Choosing N-representability conditions beyond P, Q and G: one C≡C bond and one N–O π bond of the molecule CC#CN=O with its C1–C2 bond stretched to 1.70 Å

The molecule C₃H₃NO (SMILES CC#CN=O, with its heavy atoms numbered from the left), with its C1–C2 bond stretched from 1.43 to 1.70 Å. Bond lengths in Å: C2–C3, N–O 1.22. We keep 8 electrons in 8 localized RHF/6-31G orbitals, and freeze the other 28. Filled in the mean field: 1 = σ(C2–C3), 2 = π(N–O), 3 = π(C2–C3), 4 = π′(C2–C3). Empty: 5 = π*(N–O), 6 = π*(C2–C3), 7 = π*′(C2–C3), 8 = σ*(C2–C3).

H = Σ h_pq E_pq + ½ Σ (pq|rs)(E_pq E_rs − δ_qr E_ps), where E_pq = a_p†a_q + b_p†b_q, and a and b annihilate up and down electrons. Our bounds are for this finite model, defined by these rounded integrals, with h_pq = h_qp, (pq|rs) = (qp|rs) = (rs|pq) and all others zero. Repulsion integrals under 12 were replaced by their mean field. All energies are in millihartree.
h11 = −4201, h22 = −2469, h33 = −3208, h44 = −3189, h55 = −2325, h66 = −2867, h77 = −2897, h88 = −2639, h17 = 14, h18 = 94, h23 = −20, h25 = −192, h26 = 108, h35 = 191, h36 = 126, h47 = 150, h56 = −54, h68 = −1, h78 = −3
(11|11) = 757, (11|22) = 218, (11|33) = 515, (11|44) = 540, (11|55) = 268, (11|66) = 530, (11|77) = 533, (11|88) = 718, (22|22) = 558, (22|33) = 250, (22|44) = 214, (22|55) = 532, (22|66) = 224, (22|77) = 237, (22|88) = 224, (33|33) = 459, (33|44) = 424, (33|55) = 303, (33|66) = 456, (33|77) = 438, (33|88) = 515, (44|44) = 482, (44|55) = 253, (44|66) = 449, (44|77) = 485, (44|88) = 539, (55|55) = 583, (55|66) = 261, (55|77) = 285, (55|88) = 276, (66|66) = 515, (66|77) = 466, (66|88) = 552, (77|77) = 513, (77|88) = 556, (88|88) = 733
(13|13) = 70, (14|14) = 79, (16|16) = 31, (17|17) = 31, (18|18) = 137, (23|23) = 17, (25|25) = 172, (26|26) = 17, (34|34) = 18, (35|35) = 42, (36|36) = 124, (37|37) = 13, (38|38) = 29, (46|46) = 15, (47|47) = 140, (48|48) = 33, (56|56) = 17, (67|67) = 19, (68|68) = 48, (78|78) = 49
(11|23) = −29, (11|25) = 46, (11|26) = −37, (11|35) = −80, (11|56) = 42, (22|18) = −22, (22|23) = 25, (22|25) = −68, (22|26) = 56, (22|35) = 67, (22|36) = −47, (22|47) = −43, (22|56) = −28, (33|18) = −25, (33|25) = 55, (33|26) = −25, (33|35) = −49, (33|36) = −32, (33|47) = −32, (33|56) = 38, (44|23) = −17, (44|25) = 39, (44|26) = −30, (44|35) = −52, (44|56) = 30, (55|18) = −38, (55|23) = 45, (55|25) = 30, (55|26) = 42, (55|35) = 74, (55|36) = −66, (55|47) = −61, (66|18) = 27, (66|23) = −23, (66|25) = 36, (66|26) = −39, (66|35) = −55, (66|36) = 35, (66|47) = 28, (66|56) = 29, (77|25) = 49, (77|26) = −28, (77|35) = −47, (77|47) = −14, (77|56) = 35, (88|23) = −27, (88|25) = 47, (88|26) = −39, (88|35) = −77, (88|56) = 45
(13|15) = −23, (13|68) = 52, (14|47) = 14, (14|78) = 56, (15|68) = −16, (16|38) = 28, (16|68) = 12, (17|48) = 30, (18|23) = −12, (18|26) = −16, (18|36) = 98, (18|47) = 105, (18|56) = −23, (23|25) = 34, (23|35) = 19, (23|36) = −20, (23|47) = −17, (25|26) = −29, (25|35) = 13, (25|56) = 29, (26|35) = 13, (26|36) = −21, (26|47) = −18, (34|67) = 17, (35|56) = −15, (36|47) = 104, (36|56) = −24, (37|46) = 13, (47|56) = −21

How cheaply can we bound the energy E of the lowest singlet to within 0.5? The variational 2-RDM (two-electron reduced density matrix) lower bound, or bootstrap, is a semidefinite program. Its unknowns are the one- and two-body moments (expectation values), and it minimizes ⟨H⟩ under conditions that the true state meets. The moments that it finds, the minimizer, need not be those of any state. They can be taken real, and averaged over spin rotations. We start with the sum rules ⟨N⟩ = 8, ⟨E_pq N⟩ = 8⟨E_pq⟩ and ⟨S²⟩ = 0, and with ⟨O†O⟩ ≥ 0 for every O that removes two electrons (the P condition), adds two (Q) or moves one (G). At each step we try further conditions, going on to larger ones, up to a limit, if none gains much. We shortlist them by their results, and from that list keep the cheapest that meets the target, or else the cheapest that gains at least three quarters as much as the best.

For orbital 1, say, α1 = a1†a1, β1 = b1†b1, α1′ = 1 − α1, n1 = E11, m1 = 2 − n1, S1 is its spin, and z1, s1 and d1 project on zero, single and double occupation. A configuration lists the number of electrons in each orbital. The upper bound comes from a trial state, here the lowest singlet eigenvector, at −15740.80. Its main configurations, with their weights rounded down, are 22220000 86.8%, 20222000 4.6%, 22110110 1.6%, 22200020 1.3%, 22020200 1.3%, 20221100 0.88%. Numbers are computed in floating point unless they are called proved. Proved bounds are rounded outwards. Unproved energies and gains can be off by 1 in their last digit, as we round them so that they add up. Working uses the printed numbers, an expectation value given without working uses the unrounded moments, and a 0 may be a small number rounded.

Step 1. P, Q and G give −15751.01, which leaves a gap of 10.21. We show a few of the moments, rounded, in units of 10⁻⁴. We mostly pick ones that differ a lot from the trial state's, or that a test below depends on.
moment | meaning | trial state | minimizer
d8 | σ*(C2–C3) doubly occupied | 18 | 29
m2n7 | holes in π(N–O) times electrons in π*′(C2–C3) | 79 | 394
m4n7 | holes in π′(C2–C3) times electrons in π*′(C2–C3) | 886 | 1026
n5n7 | electrons in π*(N–O) times electrons in π*′(C2–C3) | 65 | 422
S6·S8 | spin correlation of π*(C2–C3) and σ*(C2–C3) | −21 | −44
E53² | a pair from π(C2–C3) to π*(N–O) | −380 | −1143
E63E74 | electrons from π(C2–C3) to π*(C2–C3) and from π′(C2–C3) to π*′(C2–C3) | −2500 | −2827
Against the trial state, the minimizer changes the terms of H that move no electrons by +16.0. Among the others, it saves most on moving two electrons from π(C2–C3) and π′(C2–C3) to π*(C2–C3) and π*′(C2–C3) (−6.5), then a pair from π(C2–C3) to π*(N–O) (−3.2), then an electron from π(N–O) to π(C2–C3) (−2.3).
With K = n5 + n6 + n7 + n8 electrons excited, ⟨K(K − 1)⟩/⟨K⟩ would be 1 for double excitations alone. It is 1.13 in the trial state and 1.71 in the minimizer, whose excitations come in larger bunches.

To find the numbered tests, we scan thousands of simple inequalities at the minimizer, and pick a few that it breaks, favouring short ones with a large estimated gain.

(1) X = α2′ + α4′ + β4′ − α7 − β7 takes integer values, so X(X − 1) ≥ 0.
⟨½X(X − 1)⟩ = ⟨α7 + β7 + α2′α4′ + α2′β4′ − α2′α7 − α2′β7 + α4′β4′ − α4′α7 − β4′α7 − α4′β7 − β4′β7 + α7β7⟩ = 326 + 326 + 46 + 70 − 101 − 95 + 197 − 309 − 204 − 204 − 309 + 184 = −73, which is impossible. The trial state gives 14.6.

(2) The spin of σ*(C2–C3) can't pair fully with σ(C2–C3), π*(C2–C3) and π*′(C2–C3) at once. They have spin j ≤ 3/2, and its product with a spin ½ is at least −(j + 1)/2. So S8·(S1 + S6 + S7) ≥ −(5/4) s8.
⟨(5/4) s8 + S1·S8 + S6·S8 + S7·S8⟩ = (5/4)(74) + (−34) + (−44) + (−38) = −23.5, which is impossible. The trial state gives 22. Mixing in 23.5/45.5 ≈ 52% of the trial state would repair it, so alone it can close at most that much of the gap.

Erdahl's T1 condition is ⟨O†O + OO†⟩ ≥ 0 for any sum O of products of three annihilators. The three-body terms cancel. T2 is like T1, but for products of a creator followed by two annihilators. Braces limit O to some orbitals. Three sets in braces give the orbitals for each of O's three factors. Doublet or quartet limits O to that spin. We can ask that a few orbitals have a positive reduced density matrix, with only the electron numbers and spins that the other orbitals can complete. Its higher moments are new unknowns, shared with any other condition on those orbitals. Three-positivity is ⟨O†O⟩ ≥ 0 for every O with terms of degree one and three, with the three-body moments as new unknowns.
A condition's cost is its number of Lagrange multipliers: one for an equation or inequality, and r(r + 1)/2 for each spin block with r rows, which makes 6304 for P, Q and G. Its least eigenvalue is that of its matrix at the current minimizer, in the moments' units, with a row for each distinct product of operators. Its gain is the rise in the bound when we add it and solve again. A density matrix has a row for each allowed state. Higher moments are chosen to make the least eigenvalue as large as possible, even where kept conditions share them.
To search for good orbitals for a type of condition, we estimate the gains of many choices, solve with up to three of the most promising, and list the best. Other candidates may just take the orbitals of a numbered test. In all we solve with 14 conditions, and list 9.
condition | cost | least eigenvalue | gain
(2) alone | 1 | – | 0.09
density matrix of {2,4,7} | 105 | −2.4 | 0.12
density matrix of {2,5,6} | 105 | −4.0 | 0.53
(1) for every choice of orbitals | 168 | – | 0.13
T1 on {2,3,5,6} | 220 | −74 | 2.16
quartet T2 on {2,3,5,6}†{2,4,5,6}{3,4,5,6} | 820 | −84 | 1.91
density matrix of {1,6,7,8} | 945 | −0.25 | 0.70
three-positivity on {2,5,6} | 1094 | −22 | 0.49
T1 on {2,3,5}{3,4,5}{2,3,6,7} | 1126 | −98 | 2.60
We keep T1 on {2,3,5,6}, and the gap falls to 8.05.

Step 2.
moment | meaning | trial state | minimizer
m1m2 | holes in σ(C2–C3) times holes in π(N–O) | 17 | 177
m1n5 | holes in σ(C2–C3) times electrons in π*(N–O) | 14 | 201
S5·S7 | spin correlation of π*(N–O) and π*′(C2–C3) | −1 | −69
S6·S8 | spin correlation of π*(C2–C3) and σ*(C2–C3) | −21 | −47
E63E74 | electrons from π(C2–C3) to π*(C2–C3) and from π′(C2–C3) to π*′(C2–C3) | −2500 | −2749
⟨K(K − 1)⟩/⟨K⟩ is 1.61, against 1.13 in the trial state.

(3) The spin of σ*(C2–C3) can't pair fully with π*(C2–C3) and π*′(C2–C3) at once. They have spin j ≤ 1. So S8·(S6 + S7) ≥ −s8.
⟨s8 + S6·S8 + S7·S8⟩ = 73 + (−47) + (−38) = −12, which is impossible. The trial state gives 42. So alone it can close at most 12/54 ≈ 22% of the gap.

(4) This tests the spins and occupations of σ(C2–C3), π*(N–O) and σ*(C2–C3) with the T1 operators u = a1b5a8, v = a1a5b8 and w = b1a5a8, writing (u,v) for ⟨u†v + vu†⟩.
(u,u) = ⟨α1β5α8 + α1′β5′α8′⟩ = ⟨α1′ − α1′β5 − α1′α8 + β5α8⟩ = 69 − 53 − 59 + 17 = −26, which is already impossible
(v,v) = ⟨α1α5β8 + α1′α5′β8′⟩ = ⟨α1′ − α1′α5 − α1′β8 + α5β8⟩ = 69 − 47 − 36 + 17 = 3
(w,w) = ⟨β1α5α8 + β1′α5′α8′⟩ = ⟨β1′ − β1′α5 − β1′α8 + α5α8⟩ = 69 − 53 − 36 + 31 = 11
(u,v) = ⟨−a5†b8†b5a8⟩ = 14
(u,w) = ⟨−a1†b5†b1a5⟩ = 6
(v,w) = ⟨−a1†b8†b1a8⟩ = −23
For O = 2u − v − w, (O,O) = 4(−26) + 3 + 11 − 4(14) − 4(6) + 2(−23) = −216, which is impossible. The trial state gives 64.

(5) This tests the spins and occupations of σ(C2–C3), π(N–O) and σ*(C2–C3) with the T2 operators u = a2†a1a8, v = b2†a1b8 and w = b2†b1a8.
(u,u) = ⟨α1α2′α8 + α1′α2α8′⟩ = ⟨α1′ − α1′α2′ − α1′α8 + α2′α8⟩ = 69 − 50 − 59 + 12 = −28, which is already impossible
(v,v) = ⟨α1β2′β8 + α1′β2β8′⟩ = ⟨α1′ − α1′β2′ − α1′β8 + β2′β8⟩ = 69 − 38 − 36 + 12 = 7
(w,w) = ⟨β1β2′α8 + β1′β2α8′⟩ = ⟨β1′ − β1′β2′ − β1′α8 + β2′α8⟩ = 69 − 50 − 36 + 22 = 5
(u,v) = ⟨a2†b8†b2a8⟩ = −10
(u,w) = ⟨a1†b2†b1a2⟩ = −12
(v,w) = ⟨−a1†b8†b1a8⟩ = −23
For O = 2u + v + w, (O,O) = 4(−28) + 7 + 5 + 4(−10) + 4(−12) + 2(−23) = −234, which is impossible. The trial state gives 64.

We solve with 29 conditions, and list 12. From a long list like this one we also drop some at random, but never the best of all.
condition | cost | least eigenvalue | gain
(3) alone | 1 | – | 0.02
(5) with any coefficients | 6 | −39 | 0.15
T1 on {1,5,8} | 37 | −38 | 0.17
density matrix of {1,5,8} | 105 | −2.3 | 0.20
(5) for every choice of orbitals | 168 | – | 0.37
(3) for every choice of orbitals | 168 | – | 0.03
T1 on {6,7}{2,3,4}{5,6,7} | 345 | −108 | 0.45
T1 on {2,3,5}{3,4,5}{2,3,6,7} | 1126 | −110 | 0.74
quartet T2 on {2,3,4,5,7}†{2,4,5,6,7}{3,4,5,6,7} | 2850 | −92 | 1.36
quartet T2 on {2,3,4,5,7}†{2,3,4,5,7}{3,4,5,6,7} | 2850 | −92 | 1.36
T1 on {1,3,5,6}{5,6,7,8}{1,2,3,4,5,6} | 6574 | −111 | 2.08
T1 on {1,2,3,4,5,6,8} | 6958 | −83 | 1.79
We keep T1 on {1,3,5,6}{5,6,7,8}{1,2,3,4,5,6}, and the gap falls to 5.97.

Step 3.
moment | meaning | trial state | minimizer
z1 | σ(C2–C3) empty | 18 | 40
m3n5 | holes in π(C2–C3) times electrons in π*(N–O) | 131 | 255
n5n6 | electrons in π*(N–O) times electrons in π*(C2–C3) | 190 | 320
S1·S7 | spin correlation of σ(C2–C3) and π*′(C2–C3) | 11 | 25
E63E74 | electrons from π(C2–C3) to π*(C2–C3) and from π′(C2–C3) to π*′(C2–C3) | −2500 | −2766
⟨K(K − 1)⟩/⟨K⟩ is 1.32, against 1.13 in the trial state.

(6) The spin of π*′(C2–C3) can couple to σ(C2–C3) only while that holds one electron, and S1·S7 is −¾ in a singlet and ¼ in a triplet. So S1·S7 ≤ ¼ s1.
⟨¼ s1 − S1·S7⟩ = ¼(60) − 25 = −10, which is impossible. The trial state gives 10.6. So alone it can close at most 10/20.6 ≈ 49% of the gap.

(7) This tests the amplitude for moving two electrons from σ(C2–C3) and π*′(C2–C3) to π′(C2–C3) and σ*(C2–C3) with the T2 operators u = b1†a1a8, v = b4†a1a7, w = b1†a3a6 and x = b3†a1a6.
(u,u) = ⟨α1β1′α8 + α1′β1α8′⟩ = ⟨α1′ − α1′β1′ − α1′α8 + β1′α8⟩ = 70 − 40 − 57 + 32 = 5
(v,v) = ⟨α1β4′α7 + α1′β4α7′⟩ = ⟨α1′ − α1′β4′ − α1′α7 + β4′α7⟩ = 70 − 31 − 22 + 179 = 196
(w,w) = ⟨β1′α3α6 + β1α3′α6′⟩ = ⟨α3′ − β1′α3′ + β1′α6 − α3′α6⟩ = 361 − 30 + 26 − 317 = 40
(x,x) = ⟨α1β3′α6 + α1′β3α6′⟩ = ⟨α1′ − α1′β3′ − α1′α6 + β3′α6⟩ = 70 − 30 − 16 + 216 = 240
(u,v) = ⟨−a8†b4†b1a7⟩ = 51
(u,w) = ⟨a1†a8†a6a3⟩ = −7
(u,x) = ⟨−a8†b3†b1a6⟩ = 47
(v,w) = 0
(v,x) = ⟨−a7†b3†b4a6⟩ = 79
(w,x) = ⟨−a3†b3†b1a1⟩ = −19
For O = 9u − 2v + w − x, (O,O) = 81(5) + 4(196) + 40 + 240 − 36(51) + 18(−7) − 18(47) − 4(0) + 4(79) − 2(−19) = −985, which is impossible. The trial state gives 540.

We solve with 11 conditions, and list 8.
condition | cost | least eigenvalue | gain
(6) alone | 1 | – | 0.06
(7) with any coefficients | 10 | −11 | 0.27
(6) for every choice of orbitals | 56 | – | 0.06
T2 on {1,4,7,8}†{1,4,8}{1,4,7,8} | 2130 | −20 | 0.58
T1 on {6,7,8}{1,2,4,7,8}{1,2,3,4,6,7} | 4412 | −18 | 0.65
three-positivity on {1,4,7,8} | 5732 | −18 | 0.86
all of T1 | 15792 | −21 | 1.83
T2 on {1,3,4,7,8}†{1,3,4,6,8}{1,3,4,6,7,8} | 18250 | −23 | 1.34
We keep all of T1, and the gap falls to 4.14.

Step 4.
moment | meaning | trial state | minimizer
m4 | holes in π′(C2–C3) | 573 | 647
m1n5 | holes in σ(C2–C3) times electrons in π*(N–O) | 14 | 71
n5n6 | electrons in π*(N–O) times electrons in π*(C2–C3) | 190 | 274
E61E83 | electrons from σ(C2–C3) to π*(C2–C3) and from π(C2–C3) to σ*(C2–C3) | −16 | −122
E63E74 | electrons from π(C2–C3) to π*(C2–C3) and from π′(C2–C3) to π*′(C2–C3) | −2500 | −2689
Against the trial state, the minimizer changes the terms of H that move no electrons by +7.6. Among the others, it saves most on moving two electrons from π(C2–C3) and π′(C2–C3) to π*(C2–C3) and π*′(C2–C3) (−3.9), then two electrons from σ(C2–C3) and π(C2–C3) to π*(C2–C3) and σ*(C2–C3) (−1.7), then a pair from π′(C2–C3) to π*′(C2–C3) (−1.3).

T2′ extends T2 by letting each of its two squares add its own single annihilators, on any of the same orbitals, to O.
We solve with 5 conditions, and list 4.
condition | cost | least eigenvalue | gain
density matrix of {2,3,5,6} | 945 | −0.22 | 0.39
T2 on {2,3,4,5,6,7}†{2,3,6}{2,3,4,5,6,7} | 15831 | −10 | 0.22
T2 on {1,3,4,7,8}†{1,3,4,6,8}{1,3,4,6,7,8} | 18250 | −5.5 | 0.22
T2′ on {2,3,4,5,6,7} | 30201 | −24 | 0.70
We keep T2′ on {2,3,4,5,6,7}, and the gap falls to 3.44.

In one more step we solve with 2 conditions, but the one that we would keep narrows the gap by only 3%. We stop without it.

These four additions cost 52787, and fall short of the target. Leaving out each addition in turn would lose 0.00, 0.00, 1.14 and 0.70. For comparison, P, Q and G would leave 4.14 with all of T1 at a cost of 15792, or 0.73 with all of T2′ at a cost of 164856.

For the conditions that we kept, the Lagrange multipliers write H as a constant plus terms with nonnegative expectation values (a sum-of-squares certificate, too long to print). Rounding them and the trial state, checking in exact arithmetic and rounding the result outwards proves −15744.25 ≤ E ≤ −15740.80.
Evaluating the certificate in the trial state shows where the remaining gap is, rounded so as to add up: 0.15 in P, 0.07 in Q, 1.68 in G, 1.18 in all of T1 and 0.36 in T2′ on {2,3,4,5,6,7}. The other conditions have under 0.01 each.